Effective mass along ∇x from the ground state's density, in a face-centred cubic lattice with space group Fm3̄

In the infinite continuum, H = −∇² + (∇²√ρ)/√ρ has ground state √ρ, where

ρ = 1 + 0.7 C₁ − 0.15 C₂ + 0.08 C₃
C₁ = cos x cos y cos z
C₂ = cos 2x + cos 2y + cos 2z
C₃ = cos(4x + 2y) + cos(4x − 2y) + cyclic

For small k along ∇x the lowest band is φ|k|². Bound φ = m/m*, which is also a mean-field condensate's superfluid fraction at this density. “+ cyclic” adds the two images, under x → y → z → x, of all the terms before it in its sum.

Bounds are rounded outwards (lower ones down, upper ones up). Percentages come from the printed numbers.

For periodic u, the state √ρ exp(iκ(x + u)) has energy κ²J, where J = ⟨ρ|∇(x + u)|²⟩ is a mean over the cell. The best u is exact to order κ², so φ = min J. Subdividing the cell proves 0.12 ≤ ρ ≤ 1.74, so φ ≥ 0.12. By Cauchy–Schwarz, any conserved current also gives a lower bound. A uniform one gives φ ≥ 1/⟨1/ρ⟩ ≥ 0.73, and straight streamlines (Leggett) the mean of each line's harmonic mean, φ ≥ 0.85. At fixed x, ρ averages to 1 − 0.15 cos 2x, so the best u(x) gives the harmonic mean of that, φ ≤ 0.989.

Any u has a residual r = ∇·ρ∇(x + u), and correcting it would lower J by exactly ⟨r (−∇·ρ∇)⁻¹ r⟩. Replacing ρ there by its extremes puts the minimum between J − R/0.12 and J − R/1.74, where R = ⟨r (−∇²)⁻¹ r⟩. These 33 waves are needed, with −∇²f = tf:

wave | t | mean square
f₁ = sin x cos y cos z | 3 | 1/8
f₂ = sin 2x | 4 | 1/2
f₃ = sin 4x cos 2y | 20 | 1/4
f₄ = sin 2x cos 4z | 20 | 1/4
f₅ = sin 2x cos 2y | 8 | 1/4
f₆ = sin 2x cos 2z | 8 | 1/4
f₇ = sin 3x cos y cos z | 11 | 1/8
f₈ = sin x cos 3y cos z | 11 | 1/8
f₉ = sin x cos y cos 3z | 11 | 1/8
f₁₀ = sin 2x cos 2y cos 2z | 12 | 1/8
f₁₁ = sin 4x | 16 | 1/2
f₁₂ = sin 3x cos 3y cos z | 19 | 1/8
f₁₃ = sin 3x cos y cos 3z | 19 | 1/8
f₁₄ = sin x cos 3y cos 3z | 19 | 1/8
f₁₅ = sin 4x cos 2y cos 2z | 24 | 1/8
f₁₆ = sin 2x cos 4y cos 2z | 24 | 1/8
f₁₇ = sin 2x cos 2y cos 4z | 24 | 1/8
f₁₈ = sin 5x cos y cos z | 27 | 1/8
f₁₉ = sin x cos 5y cos z | 27 | 1/8
f₂₀ = sin x cos y cos 5z | 27 | 1/8
f₂₁ = sin 4x cos 4y | 32 | 1/4
f₂₂ = sin 4x cos 4z | 32 | 1/4
f₂₃ = sin 5x cos 3y cos z | 35 | 1/8
f₂₄ = sin 3x cos y cos 5z | 35 | 1/8
f₂₅ = sin x cos 5y cos 3z | 35 | 1/8
f₂₆ = sin 6x cos 2y | 40 | 1/4
f₂₇ = sin 2x cos 6z | 40 | 1/4
f₂₈ = sin 6x cos 2y cos 4z | 56 | 1/8
f₂₉ = sin 4x cos 6y cos 2z | 56 | 1/8
f₃₀ = sin 2x cos 4y cos 6z | 56 | 1/8
f₃₁ = sin 8x | 64 | 1/2
f₃₂ = sin 8x cos 4y | 80 | 1/4
f₃₃ = sin 4x cos 8z | 80 | 1/4

∇x·∇C₁ = −f₁, ∇x·∇C₂ = −2 f₂ and ∇x·∇C₃ = −8 f₃ − 4 f₄. So u = 0 has r = −0.7 f₁ + 0.3 f₂ − 0.64 f₃ − 0.32 f₄ and R = 0.7²×(1/8)/3 + 0.3²×(1/2)/4 + 0.64²×(1/4)/20 + 0.32²×(1/4)/20 ≈ 0.03807, giving 0.682 ≤ φ ≤ 0.979, which gains nothing from below. Next vary u in f₁, f₂, f₃ and f₄.

−∇·(C₁∇f₁) = (1/4) f₂ + (1/2) f₅ + (1/2) f₆ + (3/4) f₁₀
−∇·(C₂∇f₁) = (1/2) f₁ + (5/2) f₇ + (5/2) f₈ + (5/2) f₉
−∇·(C₃∇f₁) = (3/2) f₇ − (3/2) f₈ + (3/2) f₉ − (1/2) f₁₂ + (1/2) f₁₃ + (1/2) f₁₄ + (5/2) f₁₈ + (5/2) f₁₉ − (5/2) f₂₀ + (9/2) f₂₃ + (9/2) f₂₄ + (9/2) f₂₅
−∇·(C₁∇f₂) = f₁ + 3 f₇
−∇·(C₂∇f₂) = 4 f₅ + 4 f₆ + 4 f₁₁
−∇·(C₃∇f₂) = 4 f₅ + 8 f₁₆ + 8 f₂₂ + 12 f₂₆
−∇·(C₁∇f₃) = (7/2) f₇ + (9/2) f₁₂ + (11/2) f₁₈ + (13/2) f₂₃
−∇·(C₂∇f₃) = 6 f₅ + 8 f₁₁ + 20 f₁₅ + 12 f₂₁ + 14 f₂₆
−∇·(C₃∇f₃) = 12 f₁₅ + 12 f₁₇ + 28 f₂₈ + 28 f₂₉ + 16 f₃₁ + 20 f₃₂
−∇·(C₁∇f₄) = (7/2) f₉ + (9/2) f₁₃ + (11/2) f₂₀ + (13/2) f₂₄
−∇·(C₂∇f₄) = 6 f₆ + 20 f₁₇ + 12 f₂₂ + 14 f₂₇
−∇·(C₃∇f₄) = 4 f₁₁ + 12 f₁₆ − 12 f₁₇ + 28 f₂₈ + 28 f₃₀ + 20 f₃₃

With coefficients c₁, c₂, c₃ and c₄, J = 1 + 0.175 c₁ − 0.3 c₂ + 0.32 c₃ + 0.16 c₄ + 0.365625 c₁² + 0.175 c₁c₂ + 2 c₂² + 5 c₃² + 5 c₄². Near its minimum, u = −0.26 f₁ + 0.09 f₂ − 0.03 f₃ − 0.02 f₄ has J ≈ 0.9580 and
r = −0.0025 f₁ − 0.0145 f₂ − 0.04 f₃ + 0.08 f₄ + 0.0892 f₅ + 0.127 f₆ − 0.1818 f₇ − 0.1287 f₈ − 0.0173 f₉ + 0.1365 f₁₀ + 0.0244 f₁₁ + 0.0841 f₁₂ + 0.0734 f₁₃ + 0.0104 f₁₄ − 0.0612 f₁₅ − 0.0384 f₁₆ − 0.0504 f₁₇ + 0.1675 f₁₈ + 0.052 f₁₉ + 0.025 f₂₀ − 0.054 f₂₁ − 0.0936 f₂₂ + 0.2301 f₂₃ + 0.1846 f₂₄ + 0.0936 f₂₅ − 0.1494 f₂₆ − 0.042 f₂₇ + 0.112 f₂₈ + 0.0672 f₂₉ + 0.0448 f₃₀ + 0.0384 f₃₁ + 0.048 f₃₂ + 0.032 f₃₃.
Then R ≈ 0.002576 (its largest parts being 20% from f₆, 15% from f₇ and 9.7% from f₅), so 0.936 ≤ φ ≤ 0.957. The best u has the symmetry of ∇x·∇ρ, and all such waves up to a cutoff give:

symmetrized waves in u | J ≤ | φ ≥ | φ ≤ | width/(1 − φ) | time
16 with t ≤ 20 | 0.9554 | 0.9499 | 0.9550 | 11% | 1 ms
39 with t ≤ 40 | 0.9546 | 0.9522 | 0.9544 | 4.8% | 2 ms
87 with t ≤ 72 | 0.95411 | 0.95381 | 0.95409 | 0.61% | 2 ms
193 with t ≤ 123 | 0.954052 | 0.953987 | 0.954047 | 0.13% | 4 ms
421 with t ≤ 211 | 0.9540366 | 0.9540306 | 0.9540362 | 0.012% | 12 ms

So 1.0481782 ≤ m*/m ≤ 1.0481845. Second order in ρ − 1 gives 1 − 0.03807, which is provably too high, by about 17% of 1 − φ.

Changing the modulation gives:

ρ | second order | certified φ
1 + 0.35 C₁ − 0.075 C₂ + 0.04 C₃ | 0.9905 | [0.9898, 0.9899]
1 − 0.35 C₁ + 0.075 C₂ − 0.04 C₃ | 0.9905 | [0.9908, 0.9909]
1 − 0.15 C₂ + 0.08 C₃ | 0.9824 | [0.9820, 0.9821]
1 + 0.7 C₁ + 0.08 C₃ | 0.9732 | [0.9716, 0.9717]